Enclosing the natural occupation numbers of quartet TiF

TiF has a bond of 1.78 Å, with z pointing from Ti to F. Ĥ is the Coulomb Hamiltonian of 9 electrons (22 more are frozen) in 9 orbitals: 8σ² 3π⁴ 9σ¹ 1δ² of Hartree–Fock (ROHF) in def2-TZVP, and the 3 virtual combinations closest to the MINAO space. Its rounded integrals define a finite-basis problem, not the continuum one. Energies are in mEh, with totals counted from E(ROHF) = −947.941 Eh. The spin-averaged Fock levels are 8σ −603 (93% on F), 3π −579 (96% on F), 9σ −99 (99% on Ti), 1δ −38 (100% on Ti), 4π 223 (97% on Ti) and 10σ 266 (92% on Ti). Percentages are uncertified weights of orbitals on atoms and, below, of vectors in excitations i → a of the ROHF determinant (only the largest are listed).

ψ is the lowest of 1472 ⁴A₂ states (in C₂v), and n₁ ≥ … ≥ n₉ are the eigenvalues of its spin-summed one-electron density matrix. Given sharp floors L under its energy and β under the next level, bound them from the energies E and occupations of trial states φ: configuration interaction truncated by excitation rank. Bounds are rounded outwards. Widths are taken from the printed bounds; other table entries, intermediate steps and diagnostics use unrounded values.

As an exception, sums of occupations come from their rounded bounds. The margin (±) from Weyl's inequality is rounded up.

The second ⁴A₂ level (89% 1δ² → 4π²), rounded down, is β = 54. A verified Cholesky factorization of Ĥ − β plus a rank-one term proves that only ψ lies below it (this step needs the whole matrix, and is not timed below). A converged Temple bound gives L ≈ −15.828. By Eckart, the angle between φ and ψ has sin²θ ≤ (E − L)/(β − L). Half of any orbital's occupation is a probability, sin²α, and no measurement separates two states by more than their angle, so α moves by at most θ. By min–max this holds for each n_k.

CISD lies 1.2910 above L, so θ ≤ arcsin √(1.2910/69.828) ≈ 0.1364. Its n₇ = 0.0889 has α = 0.2125, so ψ's lies between 2 sin²(0.2125 − θ) and 2 sin²(0.2125 + θ), in [0.011, 0.234]. Its n₃ = 1.99577 has α = 1.5248, so ψ's lies between 2 sin²(1.5248 − θ) and 2, in [1.934, 2]. Weyl's inequality with the trace distance gives only n₇ = 0.0889 ± 0.272, which does not even prove it positive. The last column divides by the uncertified true n₇ = 0.101.
φ | dimension | ms to find φ | E − L | θ ≤ | true θ (uncertified) | n₃ of φ | of ψ | n₇ of φ | of ψ | width/n₇
ROHF | 1 | <0.1 | 15.8 | 0.497 | 0.33 | 2 | [1.546, 2] | 0 | [0, 0.454] | 4.5
CIS | 17 | 0.2 | 15.3 | 0.488 | 0.33 | 1.9994 | [1.532, 2] | 0.0006 | [0, 0.468] | 4.6
CISD | 154 | 1 | 1.29 | 0.137 | 0.037 | 1.9958 | [1.934, 2] | 0.0889 | [0.011, 0.234] | 2.2
CISDT | 610 | 20 | 0.464 | 0.0817 | 0.027 | 1.9947 | [1.964, 2] | 0.0898 | [0.034, 0.170] | 1.3
CISDTQ | 1165 | 150 | 0.0230 | 0.0182 | 0.0030 | 1.9943 | [1.9898, 1.9976] | 0.1006 | [0.085, 0.118] | 0.33
CISDTQ5 | 1429 | 270 | 0.000103 | 0.00122 | 0.00014 | 1.9943 | [1.99403, 1.99456] | 0.1012 | [0.1001, 0.1023] | 0.022

With CISDTQ5's θ ≤ 0.00122:
occupation | φ's natural orbital | in φ | α | in ψ
n₁, n₂ | 100% 3π | 1.9964 | 1.5282 | [1.99616, 1.99658]
n₃ | 100% 8σ | 1.9943 | 1.5174 | [1.99403, 1.99456]
n₄ | 100% 9σ | 0.9997 | 0.7853 | [0.9973, 1.0022]
n₅, n₆ | 100% 1δ | 0.9023 | 0.7365 | [0.8999, 0.9048]
n₇, n₈ | 100% 4π | 0.1012 | 0.2269 | [0.1001, 0.1023]
n₉ | 100% 10σ | 0.0061 | 0.0554 | [0.00585, 0.00640]

The weak occupations, from n₇ on, add up to [0.2060, 0.2110], while 9 less the others gives [0.200, 0.217]. Between 0.02 and 1.98, a common rule for choosing active orbitals, lie n₄ to n₈, and provably no others. Lowering L by 0.1 would widen n₇ to [0.070, 0.137], by 1 to [0.023, 0.231] and by 10 to [0, 0.617].

Varying Ti–F, with new orbitals, CISDTQ5 gives:
Ti–F | E − L | β − L | θ ≤ | n₃ of φ | of ψ | n₇ of φ | of ψ
1.60 Å | 7.35×10⁻⁵ | 98 | 0.000867 | 1.9910 (8σ) | [1.99081, 1.99128] | 0.0500 (4π) | [0.0494, 0.0505]
1.78 Å | 0.000103 | 70 | 0.00122 | 1.9943 (8σ) | [1.99403, 1.99456] | 0.1012 (4π) | [0.1001, 0.1023]
2.00 Å | 9.50×10⁻⁵ | 43 | 0.00149 | 1.9967 (8σ) | [1.99641, 1.99690] | 0.1962 (4π) | [0.1944, 0.1980]
2.10 Å | 7.56×10⁻⁵ | 35 | 0.00148 | 1.9974 (8σ) | [1.99713, 1.99757] | 0.2428 (4π) | [0.2408, 0.2448]

So n₇ rises at each step from 1.60 Å to 2.10 Å.